Free energy of the four-level solid-on-solid model on the square lattice

The infinite square lattice has a site at each integer (x,y). Bonds join sites that differ by (1,0) or (0,1). Each site has a height h = 0 to 3, with steps gᵢⱼ = |hᵢ − hⱼ|, and eᵢ is 1 at either wall (h = 0 or 3) and 0 between them. The Boltzmann weight has a factor (2/3)^gᵢⱼ for each bond and (2/3)^eᵢ for each site. Z sums these weights on a box of N sites with free boundaries. Bound p = lim (ln Z)/N, which is −βf per site.

Bounds are rounded outwards (lower ones down, upper ones up). Gaps and percentages come from the printed numbers.

Give the states 0, 1, 2, 3 independent probabilities (1/14, 3/7, 3/7, 1/14) on every site. By Gibbs–Bogoliubov, p is at least any state's entropy plus its mean log weight, here 1.1033 + (75/49) ln(2/3) + (1/7) ln(2/3), so p ≥ 0.4247.

Order the sites by y, then x, and write the weight as a product of one factor W per site, which depends on that site and on a few earlier ones, its shield. Summing over the last site turns its W into a number R(shield), and so on backwards, so each site multiplies Z by between min R and max R. Moving a positive factor from some sites in one W to their translates in another leaves p unchanged, and can make R more even. Site 0 is the origin, and its shield is the first k of 1, 2, … = (−1,0), (0,−1), (1,−1), (2,−1), (3,−1), (−2,0), (4,−1). Shield states are listed up to reflecting the heights.

With nothing moved, only the sites that interact with site 0 matter.
W = (2/3)^(e₀ + g₀₁ + g₀₂), so R(00) = 0.6667 + 0.4444 + 0.1975 + 0.0585 ≈ 1.367, R(01) = R(10) = 0.444 + 0.667 + 0.296 + 0.088 = 1.495, R(02) = R(13) = 0.2963 + 2×0.4444 + 0.1317 ≈ 1.317, R(03) = 2×0.19753 + 2×0.29630 ≈ 0.9877, R(11) = 0.296 + 1 + 0.444 + 0.132 = 1.872, R(12) = 2×0.1975 + 2×0.6667 ≈ 1.728.
Hence, rounding outwards, 0.9876 ≤ e^p ≤ 1.873, and −0.013 ≤ p ≤ 0.628.

At k = 2, move factors from 1 to 0 and 2 to 0.
W = (2/3)^(e₀ + g₀₁ + g₀₂) · (3/4)^(2e₀ − e₁ − e₂), so R(00) = 0.66667 + 0.79012 + 0.35117 + 0.05853 ≈ 1.866, R(01) = R(10) = 0.333 + 0.889 + 0.395 + 0.066 = 1.683, R(02) = R(13) = 0.2222 + 2×0.5926 + 0.0988 ≈ 1.506, R(03) = 2×0.19753 + 2×0.52675 ≈ 1.449, R(11) = 0.167 + 1 + 0.444 + 0.074 = 1.685, R(12) = 2×0.111 + 2×0.667 = 1.556.
Hence, rounding outwards, 1.448 ≤ e^p ≤ 1.867, and 0.370 ≤ p ≤ 0.625.

At k = 3, move factors from 1 to 0; 2 to 0; 3 to 0; 1,2 to 0,3 and 2,3 to 1,0.
W = (2/3)^(e₀ + g₀₁ + g₀₂) · (11/14)^(e₀ − e₁) · (25/32)^(e₀ − e₂) · (16/17)^(e₀ − e₃) · (23/25)^(g₀₃ − g₁₂) · (82/83)^(g₀₁ − g₂₃). The 32 sums run from R(022) = 0.2179 + 0.6074 + 0.6523 + 0.1015 ≈ 1.579 to R(101) = 0.329 + 0.939 + 0.379 + 0.059 = 1.706.
Hence, rounding outwards, 1.579 ≤ e^p ≤ 1.706, and 0.456 ≤ p ≤ 0.535.

Next, arbitrary moved factors are optimized for each side separately, the lower one by a local search. The upper bound is then the Markov entropy decomposition, which replaces the entropy per site by that of a site given its shield. Gaps are relative to Δ = p − 0.1699, the gain over uniformly random states, which is 0.312 at the midpoint of the best bounds.
k | shield states | p ≥ | p ≤ | gap/Δ | time
2 | 8 | 0.430 | 0.543 | 36% | 0.2 s
3 | 32 | 0.470 | 0.495 | 8.0% | 0.2 s
4 | 128 | 0.4784 | 0.4849 | 2.1% | 0.3 s
5 | 512 | 0.4793 | 0.4845 | 1.7% | 0.6 s
6 | 2,048 | 0.4808 | 0.4825 | 0.54% | 3 s
7 | 8,192 | 0.4810 | 0.4823 | 0.42% | 43 s

Adding (1,−1) at k = 3 divides the gap by 4.5, while adding (3,−1) at k = 5 removes 20% of it. The Bethe approximation, 0.4788, lies 0.71% of Δ below the best lower bound. At k = 5, the upper bound is 0.628 with nothing moved, 0.5427 with one-site factors, 0.4847 with pairs and 0.4845 with triples, as with all factors.

The local distribution that attains the k = 7 upper bound has, uncertified, ⟨gᵢⱼ⟩ = 0.655 and ⟨eᵢ⟩ = 0.174, against 0.765 and 0.143 in the product state. With the weight (2/3)^(eᵢ) changed to w^(eᵢ), the bounds on p are these.
w | product state ≥ | k = 5 ≥ | k = 5 ≤
1/3 | 0.354 | 0.3992 | 0.4027
1/2 | 0.389 | 0.4380 | 0.4420
3/5 | 0.410 | 0.4625 | 0.4671
2/3 | 0.424 | 0.4793 | 0.4845
3/4 | 0.442 | 0.5008 | 0.5069
4/5 | 0.453 | 0.5140 | 0.5208
7/8 | 0.469 | 0.5342 | 0.5422